A lower bound worked in full for HBeAsH₂ with As–H at 2.6 Å, (4e, 4o)

The model geometry is Cs, with these bond lengths in Å: Be–As 2.15; Be–H1 1.34; As–H2, As–H3 1.51. Angles: As–Be–H1 180°, H2–As–Be 90°, H2–As–H3 93°. From there As–H2 and As–H3 are set to 2.6 Å, the pieces moving rigidly. H is the Coulomb Hamiltonian of 4 electrons in the 4 natural orbitals of a ¹A′ CASSCF/cc-pVDZ solution, with 18 inner orbitals (14 a′, 4 a″) kept full.

Orbitals (Cs labels; main atomic weights):
1 (a″): σ(As–H); H2/H3 1s 50%, As 4p 47%
2 (a′): σ(As–H); H2/H3 1s 49%, As 4p 48%
3 (a′): σ*(As–H); H2/H3 1s 49%, As 4p 48%
4 (a″): σ*(As–H); As 4p 50%, H2/H3 1s 49%

With E_pq = Σ_σ a†_pσ a_qσ, and leaving out the constant energy of the nuclei and inner orbitals, H = Σ h_pq E_pq + ½ Σ (pq|rs)(E_pq E_rs − δ_qr E_ps). The integrals below, rounded to whole millihartrees (mEh), define this finite model, whose lower bounds say nothing about the continuum. Those not related to them by permutation symmetry are zero.
h₁₁ = −1119, h₂₂ = −1110, h₃₃ = −999, h₄₄ = −990, h₁₄ = −14, h₂₃ = 14
(11|11) = 292, (22|22) = 288, (33|33) = 309, (44|44) = 305, (11|22) = 280, (11|33) = 286, (11|44) = 294, (22|33) = 294, (22|44) = 282, (33|44) = 293
(12|12) = 80, (13|13) = 62, (14|14) = 92, (23|23) = 90, (24|24) = 62, (34|34) = 77
(11|14) = −10, (11|23) = 19, (12|13) = 59, (12|24) = −59, (12|34) = −76, (13|24) = −61, (13|34) = −59, (14|22) = −16, (14|23) = −80, (14|33) = −14, (22|23) = 6, (23|33) = 2, (23|44) = 11, (24|34) = 59

Enclose its lowest singlet energy E by a trial state and a certificate short enough to check.

Energy bounds are rounded outwards (lower ones down, upper ones up), and floors on eigenvalues and the certificate's constant are rounded down. Gaps come from the printed energies.

The determinant Φ with occupations |2200⟩ has E₀ = 2h₁₁ + 2h₂₂ + (11|11) + (22|22) + 4(11|22) − 2(12|12) = −2918. These orthogonal functions have its spin:
E₄₁²Φ/2, with coupling to Φ (14|14) = 92, lies −2h₁₁ + 2h₄₄ − (11|11) + (44|44) − 4(11|22) + 4(22|44) + 2(12|12) − 2(24|24) = 315 above it
E₃₂²Φ/2, with coupling to Φ (23|23) = 90, lies −2h₂₂ + 2h₃₃ − (22|22) + (33|33) − 4(11|22) + 4(11|33) + 2(12|12) − 2(13|13) = 303 above it
E₃₁E₄₂Φ, with squared norm 4 and coupling to Φ 4(13|24) − 2(14|23) = −84
E₃₁²E₄₂²Φ/4, with coupling to Φ 0
On Φ and these, H − E₀ has the lower triangle [0; 92, 315; 90, 0, 303; −84, 312, 312, 1534; 0, 90, 92, −84, 572]. The coefficients 1, −0.4, −0.41, 0.18, 0.13 give E ≤ −2918 − 131.0149/1.4746 ≤ −3006.84. Full CI, which is numerically exact, gives E ≤ −3045.169, so the correlation energy E₀ − E is 127.169 mEh.

On 4 electrons, H is a sum over pairs of K = (h + h′)/3 + v, where h and h′ act on the pair's two electrons and v is their repulsion. A singlet has on average 3 singlet and 3 triplet pairs. Each costs at least K's lowest eigenvalue for its spin (the D condition). The normalized pair 11 has 2×(−1119)/3 + 292 = −454.0, and 12 has (−1119 − 1110)/3 + 280 ± 80. Here are K's blocks, as rounded lower triangles, each with a floor on its eigenvalues that was proved by exact elimination.
Singlet 11, 14, 22, 23, 33, 44: [−454.0; −20.7, −317.0; 80.0, −83.4, −452.0; 83.4, −137.0, 15.1, −319.0; 62.0, −83.4, 90.0, 9.4, −357.0; 92.0, −6.6, 62.0, 83.4, 77.0, −355.0] ≥ −571.8
Singlet 12, 13, 24, 34: [−383.0; 82.7, −358.0; −79.7, −156.0, −356.0; −141.0, −77.7, 74.7, −293.0] ≥ −513.1
Triplet 12, 13, 24, 34: [−543.0; −35.3, −482.0; −38.3, 4.0, −480.0; 19.0, −40.3, −43.3, −447.0] ≥ −573.2
Triplet 14, 23: [−501.0; −15.0, −499.0] ≥ −515.1
So E ≥ −3×571.8 − 3×573.2 = −3435.0, a gap of 307% of the correlation energy.

Holes give the Q condition. The full shell has the Fock elements F₁₁ = −1119 + 292 + 2×280 − 80 + 2×286 − 62 + 2×294 − 92 = 659, F₂₂ = −1110 + 288 + 2×280 − 80 + 2×294 − 90 + 2×282 − 62 = 658, F₃₃ = −999 + 309 + 2×286 − 62 + 2×294 − 90 + 2×293 − 77 = 827, F₄₄ = −990 + 305 + 2×294 − 92 + 2×282 − 62 + 2×293 − 77 = 822, F₁₄ = 34 and F₂₃ = −36, and the energy tr(h + F) = −1252. Its 4 holes have −F for h and the same repulsion, and form 3 singlet and 3 triplet pairs.
Singlet 11, 14, 22, 23, 33, 44: [−147.3; −30.2, −107.7; 80.0, −83.4, −150.7; 83.4, −137.0, 25.5, −111.0; 62.0, −83.4, 90.0, 19.8, −242.3; 92.0, −16.0, 62.0, 83.4, 77.0, −243.0] ≥ −358.3
Singlet 12, 13, 24, 34: [−79.0; 90.0, −147.3; −86.3, −156.0, −149.3; −141.0, −84.3, 82.0, −179.7] ≥ −304.4
Triplet 12, 13, 24, 34: [−239.0; −28.0, −271.3; −31.7, 4.0, −273.3; 19.0, −33.7, −36.0, −333.7] ≥ −360.3
Triplet 14, 23: [−291.7; −15.0, −291.0] ≥ −306.4
So E ≥ −1252 − 3×358.3 − 3×360.3 = −3407.8, a gap of 285%.

Subtracting squares first does better. Let γ_pq = ⟨E_pq⟩ and Γ_pq,rs = Σ_στ ⟨a†_pσ a†_qτ a_sτ a_rσ⟩ = Γ_qp,sr = Γ_rs,pq in a real state, so that ⟨H⟩ = Σ h_pq γ_pq + ½ Σ (pr|qs) Γ_pq,rs. ‖B‖² is ⟨B†B⟩ summed over any spin components, P†_pq = a†_p↑a†_q↓ + a†_q↑a†_p↓ (one term if p = q), and σ_pq = a†_p σ a_q with Pauli's matrices.
s₁ = ‖P†₁₂ − 0.71P†₂₄ + 0.68P†₁₃ − 0.52P†₃₄‖² = 4.4738 − 1.4624γ₁₁ − 1.5041γ₂₂ − 0.7328γ₃₃ − 0.7745γ₄₄ + 2.1272γ₁₄ − 2.0984γ₂₃ + Γ₁₂,₁₂ + Γ₁₂,₂₁ + 0.4624Γ₁₃,₁₃ + 0.4624Γ₁₃,₃₁ + 0.5041Γ₂₄,₂₄ + 0.5041Γ₂₄,₄₂ + 0.2704Γ₃₄,₃₄ + 0.2704Γ₃₄,₄₃ + 1.36Γ₁₂,₁₃ − 1.42Γ₁₂,₂₄ + 1.36Γ₁₂,₃₁ − 1.04Γ₁₂,₃₄ − 1.42Γ₁₂,₄₂ − 1.04Γ₁₂,₄₃ − 0.9656Γ₁₃,₂₄ − 0.7072Γ₁₃,₃₄ − 0.9656Γ₁₃,₄₂ − 0.7072Γ₁₃,₄₃ + 0.7384Γ₂₄,₃₄ + 0.7384Γ₂₄,₄₃
s₂ = ‖P†₂₂ + 0.97P†₁₁ + 0.44P†₄₄ + 0.42P†₃₃‖² = 2.3109 − 0.9409γ₁₁ − γ₂₂ − 0.1764γ₃₃ − 0.1936γ₄₄ + 0.47045Γ₁₁,₁₁ + 0.5Γ₂₂,₂₂ + 0.0882Γ₃₃,₃₃ + 0.0968Γ₄₄,₄₄ + 0.97Γ₁₁,₂₂ + 0.4074Γ₁₁,₃₃ + 0.4268Γ₁₁,₄₄ + 0.42Γ₂₂,₃₃ + 0.44Γ₂₂,₄₄ + 0.1848Γ₃₃,₄₄
s₃ = ‖P†₁₁ + 0.81P†₂₃ − 0.66P†₁₄ + 0.26P†₄₄‖² = 3.251 − 1.4356γ₁₁ − 0.6561γ₂₂ − 0.6561γ₃₃ − 0.5032γ₄₄ + 1.6632γ₁₄ + 0.5Γ₁₁,₁₁ + 0.4356Γ₁₄,₁₄ + 0.4356Γ₁₄,₄₁ + 0.6561Γ₂₃,₂₃ + 0.6561Γ₂₃,₃₂ + 0.0338Γ₄₄,₄₄ − 1.32Γ₁₁,₁₄ + 1.62Γ₁₁,₂₃ + 0.26Γ₁₁,₄₄ − 1.0692Γ₁₄,₂₃ − 1.0692Γ₁₄,₃₂ − 0.3432Γ₁₄,₄₄ + 0.4212Γ₂₃,₄₄
s₄ = ‖E₁₄ − 0.92E₂₃ − 0.51E₃₂ + 0.5E₄₁‖² = 0.25γ₁₁ + 0.2601γ₂₂ + 0.8464γ₃₃ + γ₄₄ + 1.25Γ₁₄,₄₁ + 1.1065Γ₂₃,₃₂ + Γ₁₁,₄₄ − 1.94Γ₁₂,₄₃ − 2.35Γ₁₃,₄₂ + 0.9384Γ₂₂,₃₃
s₅ = ‖P†₂₂ − 0.86P†₁₄ + 0.74P†₂₃ + 0.25P†₃₃‖² = 3.6369 − 0.7396γ₁₁ − 1.5476γ₂₂ − 0.6101γ₃₃ − 0.7396γ₄₄ − 1.85γ₂₃ + 0.7396Γ₁₄,₁₄ + 0.7396Γ₁₄,₄₁ + 0.5Γ₂₂,₂₂ + 0.5476Γ₂₃,₂₃ + 0.5476Γ₂₃,₃₂ + 0.03125Γ₃₃,₃₃ − 1.72Γ₁₄,₂₂ − 1.2728Γ₁₄,₂₃ − 1.2728Γ₁₄,₃₂ − 0.43Γ₁₄,₃₃ + 1.48Γ₂₂,₂₃ + 0.25Γ₂₂,₃₃ + 0.37Γ₂₃,₃₃
s₆ = ‖E₂₄ − 0.76E₁₂ + 0.72E₃₄ + 0.47E₄₃‖² = 0.5776γ₂₂ + 0.2209γ₃₃ + 1.5184γ₄₄ + 0.5776Γ₁₂,₂₁ + Γ₂₄,₄₂ + 0.7393Γ₃₄,₄₃ − 0.7144Γ₁₃,₂₄ − 1.52Γ₁₄,₂₂ − 1.0944Γ₁₄,₂₃ + 0.94Γ₂₃,₄₄ + 1.44Γ₂₄,₄₃ + 0.6768Γ₃₃,₄₄
s₇ = ‖σ₂₂ + 0.99σ₁₁‖² = 2.9403γ₁₁ + 3γ₂₂ − 2.9403Γ₁₁,₁₁ − 1.98Γ₁₂,₁₂ − 3.96Γ₁₂,₂₁ − 3Γ₂₂,₂₂
s₈ = ‖P†₁₃ − 0.87P†₁₂ − 0.51P†₂₄ + 0.32P†₃₄‖² = 4.2388 − 1.7569γ₁₁ − 1.017γ₂₂ − 1.1024γ₃₃ − 0.3625γ₄₄ − 1.5274γ₁₄ + 2.0664γ₂₃ + 0.7569Γ₁₂,₁₂ + 0.7569Γ₁₂,₂₁ + Γ₁₃,₁₃ + Γ₁₃,₃₁ + 0.2601Γ₂₄,₂₄ + 0.2601Γ₂₄,₄₂ + 0.1024Γ₃₄,₃₄ + 0.1024Γ₃₄,₄₃ − 1.74Γ₁₂,₁₃ + 0.8874Γ₁₂,₂₄ − 1.74Γ₁₂,₃₁ − 0.5568Γ₁₂,₃₄ + 0.8874Γ₁₂,₄₂ − 0.5568Γ₁₂,₄₃ − 1.02Γ₁₃,₂₄ + 0.64Γ₁₃,₃₄ − 1.02Γ₁₃,₄₂ + 0.64Γ₁₃,₄₃ − 0.3264Γ₂₄,₃₄ − 0.3264Γ₂₄,₄₃
s₉ = ‖E₄₃ − 0.87E₃₄ − 0.72E₁₂ − 0.39E₂₄‖² = 0.5184γ₂₂ + γ₃₃ + 0.909γ₄₄ + 0.5184Γ₁₂,₂₁ + 0.1521Γ₂₄,₄₂ + 1.7569Γ₃₄,₄₃ − 1.44Γ₁₃,₂₄ + 0.5616Γ₁₄,₂₂ + 1.2528Γ₁₄,₂₃ − 0.78Γ₂₃,₄₄ + 0.6786Γ₂₄,₄₃ − 1.74Γ₃₃,₄₄

In ⟨H⟩ − 77.7s₁ − 63s₂ − 48s₃ − 20s₄ − 32s₅ − 13s₆ − 3.4s₇ − 7.3s₈ − 3s₉, these coefficients change:
constant: −4.4738×77.7 − 2.3109×63 − 3.251×48 − 3.6369×32 − 4.2388×7.3 ≥ −796.58
γ₁₁: −1119 + 1.4624×77.7 + 0.9409×63 + 1.4356×48 − 0.25×20 + 0.7396×32 − 2.9403×3.4 + 1.7569×7.3 ≈ −855.69
γ₂₂: −1110 + 1.5041×77.7 + 63 + 0.6561×48 − 0.2601×20 + 1.5476×32 − 0.5776×13 − 3×3.4 + 1.017×7.3 − 0.5184×3 ≈ −866.16
γ₃₃: −999 + 0.7328×77.7 + 0.1764×63 + 0.6561×48 − 0.8464×20 + 0.6101×32 − 0.2209×13 + 1.1024×7.3 − 3 ≈ −894.68
γ₄₄: −990 + 0.7745×77.7 + 0.1936×63 + 0.5032×48 − 20 + 0.7396×32 − 1.5184×13 + 0.3625×7.3 − 0.909×3 ≈ −909.62
γ₁₄: −28 − 2.1272×77.7 − 1.6632×48 + 1.5274×7.3 ≈ −261.97
γ₂₃: 28 + 2.0984×77.7 + 1.85×32 − 2.0664×7.3 ≈ 235.16
Γ₁₁,₁₁: 146 − 0.47045×63 − 0.5×48 + 2.9403×3.4 ≈ 102.36
Γ₁₂,₁₂: 280 − 77.7 + 1.98×3.4 − 0.7569×7.3 ≈ 203.51
Γ₁₂,₂₁: 80 − 77.7 − 0.5776×13 + 3.96×3.4 − 0.7569×7.3 − 0.5184×3 ≈ 1.17
Γ₁₃,₁₃: 286 − 0.4624×77.7 − 7.3 ≈ 242.77
Γ₁₃,₃₁: 62 − 0.4624×77.7 − 7.3 ≈ 18.77
Γ₁₄,₁₄: 294 − 0.4356×48 − 0.7396×32 ≈ 249.42
Γ₁₄,₄₁: 92 − 0.4356×48 − 1.25×20 − 0.7396×32 ≈ 22.42
Γ₂₂,₂₂: 144 − 0.5×63 − 0.5×32 + 3×3.4 = 106.7
Γ₂₃,₂₃: 294 − 0.6561×48 − 0.5476×32 ≈ 244.98
Γ₂₃,₃₂: 90 − 0.6561×48 − 1.1065×20 − 0.5476×32 ≈ 18.85
Γ₂₄,₂₄: 282 − 0.5041×77.7 − 0.2601×7.3 ≈ 240.93
Γ₂₄,₄₂: 62 − 0.5041×77.7 − 13 − 0.2601×7.3 − 0.1521×3 ≈ 7.48
Γ₃₃,₃₃: 154.5 − 0.0882×63 − 0.03125×32 ≈ 147.94
Γ₃₄,₃₄: 293 − 0.2704×77.7 − 0.1024×7.3 ≈ 271.24
Γ₃₄,₄₃: 77 − 0.2704×77.7 − 0.7393×13 − 0.1024×7.3 − 1.7569×3 ≈ 40.36
Γ₄₄,₄₄: 152.5 − 0.0968×63 − 0.0338×48 ≈ 144.78
Γ₁₁,₁₄: −20 + 1.32×48 = 43.36
Γ₁₁,₂₂: 80 − 0.97×63 = 18.89
Γ₁₁,₂₃: 118 − 1.62×48 = 40.24
Γ₁₁,₃₃: 62 − 0.4074×63 ≈ 36.33
Γ₁₁,₄₄: 92 − 0.4268×63 − 0.26×48 − 20 ≈ 32.63
Γ₁₂,₁₃: 38 − 1.36×77.7 + 1.74×7.3 = −54.97
Γ₁₂,₂₄: −118 + 1.42×77.7 − 0.8874×7.3 ≈ −14.14
Γ₁₂,₃₁: 118 − 1.36×77.7 + 1.74×7.3 = 25.03
Γ₁₂,₃₄: −122 + 1.04×77.7 + 0.5568×7.3 ≈ −37.13
Γ₁₂,₄₂: −32 + 1.42×77.7 − 0.8874×7.3 ≈ 71.86
Γ₁₂,₄₃: −160 + 1.04×77.7 + 1.94×20 + 0.5568×7.3 ≈ −36.33
Γ₁₃,₂₄: −152 + 0.9656×77.7 + 0.7144×13 + 1.02×7.3 + 1.44×3 ≈ −55.92
Γ₁₃,₃₄: −118 + 0.7072×77.7 − 0.64×7.3 ≈ −67.72
Γ₁₃,₄₂: −160 + 0.9656×77.7 + 2.35×20 + 1.02×7.3 ≈ −30.53
Γ₁₃,₄₃: −28 + 0.7072×77.7 − 0.64×7.3 ≈ 22.28
Γ₁₄,₂₂: −118 + 1.72×32 + 1.52×13 − 0.5616×3 ≈ −44.88
Γ₁₄,₂₃: −152 + 1.0692×48 + 1.2728×32 + 1.0944×13 − 1.2528×3 = −49.48
Γ₁₄,₃₂: −122 + 1.0692×48 + 1.2728×32 ≈ −29.95
Γ₁₄,₃₃: −118 + 0.43×32 = −104.24
Γ₁₄,₄₄: 0.3432×48 ≈ 16.47
Γ₂₂,₂₃: 12 − 1.48×32 = −35.36
Γ₂₂,₃₃: 90 − 0.42×63 − 0.9384×20 − 0.25×32 ≈ 36.77
Γ₂₂,₄₄: 62 − 0.44×63 = 34.28
Γ₂₃,₃₃: 4 − 0.37×32 = −7.84
Γ₂₃,₄₄: 118 − 0.4212×48 − 0.94×13 + 0.78×3 ≈ 87.9
Γ₂₄,₃₄: 22 − 0.7384×77.7 + 0.3264×7.3 ≈ −32.99
Γ₂₄,₄₃: 118 − 0.7384×77.7 − 1.44×13 + 0.3264×7.3 − 0.6786×3 ≈ 42.25
Γ₃₃,₄₄: 77 − 0.1848×63 − 0.6768×13 + 1.74×3 ≈ 61.78
Sharing each, unrounded, among its equal moments gives new integrals, and a new K.
Singlet 11, 14, 22, 23, 33, 44: [−365.74; −31.09, −316.59; 18.89, −31.74, −364.04; 28.45, −39.71, 30.42, −323.11; 36.33, −73.71, 36.77, 49.88, −300.57; 32.63, −50.10, 34.28, 62.16, 61.78, −316.86] ≥ −383.99
Singlet 12, 13, 24, 34: [−369.27; 24.22, −321.92; −14.81, −43.22, −343.52; −36.73, −66.38, 43.82, −289.83] ≥ −383.89
Triplet 12, 13, 24, 34: [−371.62; −0.81, −359.46; 0.66, −12.70, −358.47; −0.40, −1.34, 1.57, −370.55] ≥ −371.89
Triplet 14, 23: [−361.44; −9.77, −360.82] ≥ −370.91
So E ≥ −796.58 − 3×383.99 − 3×371.89 = −3064.22, a gap of 15%, and with the short trial state −3064.22 ≤ E ≤ −3006.84.

What each square buys, with the weights optimized afresh each time:
square | E ≥ with those up to it | E ≥ with all but it
s₁ | −3196.8 | −3234.8
s₂ | −3135.1 | −3155.6
s₃ | −3127.3 | −3114.3
s₄ | −3101.4 | −3120.2
s₅ | −3090.1 | −3097.0
s₆ | −3080.0 | −3080.0
s₇ | −3073.0 | −3079.4
s₈ | −3063.9 | −3072.0
s₉ | −3061.7 | −3063.9

A semidefinite program over all squares of aa, a†a† and a†a (DQG) certifies −3047.54 (a gap of 1.9%, in 0.02 s). Adding T1 and T2′, the sums of two squares of cubic operators whose three-electron terms cancel, gives −3045.234 (a gap of 0.051%, in 0.04 s).